Temple and Lehmann bounds for a power-law potential in two dimensions, |m| = 1

In the continuum in two dimensions, H = −∇² + V(r) (ħ = 1, mass ½), with V(r) = r^(1/8). Bound the lowest level E with |m| = 1, using N-term polynomials in r times r^(3/2) e^(−0.3r) or in r² times r^(3/2) e^(−0.02r²) as reduced radial functions. Errors are relative to the kinetic energy.

Bounds are rounded outwards (lower ones down, upper ones up), and Temple's parameter ρ is rounded down. Errors and the gap come from the printed numbers.

Temple's bound, E ≥ ⟨H⟩ − σ²/(ρ − ⟨H⟩) with σ² = ⟨H²⟩ − ⟨H⟩², follows from (H − E)(H − ρ) ≥ 0. It needs a ρ above ⟨H⟩ and no higher than the rest of this sector's spectrum. Interval arithmetic shows V + 0.75/r² ≥ 1.47823 + 0.0023572896/sinh²(0.089r) − 0.3005417504 sech²(0.089r). That Pöschl–Teller potential, a constant plus α²s(s − 1)/sinh²(αr) − α²b(b + 1) sech²(αr) with α = 0.089, s = 1.24 and b = 5.68, adds −α²(b − s − 2n)² to that constant for n nodes. It therefore has its second level at 1.47823 − (0.089·2.44)² ≈ 1.43107, so take ρ = 1.431. For reference, node counting gives 1.3347018757 < E < 1.3347018758, with a kinetic energy near 0.0785. The tables give the N-term Ritz upper bound, that state's variance and Temple bound, and Lehmann's lower bound. Brackets give errors from the middle of the node count's interval.

For u = r^(3/2) e^(−0.3r), Hu/u = 0.9/r − 0.09 + r^(1/8). ⟨1/r⟩ = 1/5 = 0.2 and ⟨r^(1/8)⟩ ≈ 1.249895, so ⟨H⟩ ≈ 1.339895. The square is 0.81/r² − 0.162/r + 1.8/r^(7/8) + 0.0081 − 0.18r^(1/8) + r^(1/4), so ⟨H²⟩ ≈ 0.0486000 − 0.0324000 + 0.4319638 + 0.0081000 − 0.2249811 + 1.5689457 ≈ 1.800228 and σ² ≈ 0.004909. Temple subtracts 0.004909/0.09110 ≈ 0.05389.
With u normalized and ru added, the matrices of 1, H and H² are S ≈ [[1, 6.66667], [6.66667, 55.5556]], H ≈ [[1.3399, 8.89303], [8.89303, 75.3988]] and G ≈ [[1.80023, 11.8464], [11.8464, 102.49]]. From the unrounded entries, Ritz's equation is λ² − 2.813732λ + 1.974646 ≈ 0. Lehmann's bound, the best Temple bound in the span, is the root below ρ of det(G − ρH − λ(H − ρS)), here λ² − 3.672691λ + 3.119480 ≈ 0.
N | Ritz | its σ² | its Temple bound | Lehmann
1 | 1.3399 (6.6%) | 0.00491 | 1.2860 (62%) | 1.2860 (62%)
2 | 1.3389 (5.3%) | 0.00273 | 1.3092 (32%) | 1.3336 (1.4%)
3 | 1.33513 (0.55%) | 0.000154 | 1.3335 (1.5%) | 1.33450 (0.26%)
4 | 1.334726 (0.031%) | 0.0000509 | 1.33419 (0.65%) | 1.33458 (0.16%)
6 | 1.3347066 (0.0060%) | 5.07×10⁻⁶ | 1.334653 (0.062%) | 1.334688 (0.018%)
8 | 1.334701959 (0.00011%) | 6.88×10⁻⁷ | 1.3346948 (0.0090%) | 1.3346996 (0.0029%)
At N = 8 (60 ms), the Ritz state's innermost 1% of probability carries 93% of σ², and its outermost 1% carries 1%. The node count's ρ = 1.437 would take Lehmann's bound to 1.3346999 (0.0025%).

For u = r^(3/2) e^(−0.02r²), Hu/u = 0.16 + r^(1/8) − 0.0016r². ⟨r^(1/8)⟩ ≈ 1.257150008 and ⟨r²⟩ = 50, so ⟨H⟩ ≈ 1.337150008. The square is 0.0256 + 0.32r^(1/8) + r^(1/4) − 0.000512r² − 0.0032r^(17/8) + 0.00000256r⁴, so ⟨H²⟩ ≈ 0.02560000 + 0.40228800 + 1.58426302 − 0.02560000 − 0.20742975 + 0.00960000 ≈ 1.78872127 and σ² ≈ 0.00075113. Temple subtracts 0.00075113/0.093850 ≈ 0.008004.
Adding r²u gives S ≈ [[1, 50], [50, 3750]], H ≈ [[1.33715, 66.8218], [66.8218, 5162.92]] and G ≈ [[1.78872, 89.3399], [89.3399, 7125.48]]. From the unrounded entries, Ritz's equation is λ² − 2.796041λ + 1.950756 ≈ 0. Lehmann's is λ² − 2.869359λ + 2.047170 ≈ 0.
N | Ritz | its σ² | its Temple bound | Lehmann
1 | 1.3372 (3.2%) | 0.000751 | 1.3291 (7.1%) | 1.3291 (7.1%)
2 | 1.3372 (3.2%) | 0.000752 | 1.3291 (7.1%) | 1.3291 (7.1%)
3 | 1.33507 (0.47%) | 0.000255 | 1.3324 (2.9%) | 1.3328 (2.4%)
4 | 1.33501 (0.39%) | 0.000219 | 1.3327 (2.6%) | 1.3329 (2.3%)
6 | 1.334785 (0.11%) | 0.0000989 | 1.33375 (1.2%) | 1.33385 (1.1%)
8 | 1.334736 (0.043%) | 0.0000555 | 1.33415 (0.70%) | 1.33420 (0.64%)
At N = 8 (60 ms), the Ritz state's innermost 1% of probability carries 57% of σ², and its outermost 1% carries 5%.

With ρ = 1.431, the tables give at best 1.3346996 ≤ E ≤ 1.334701959, a gap of 0.0030%.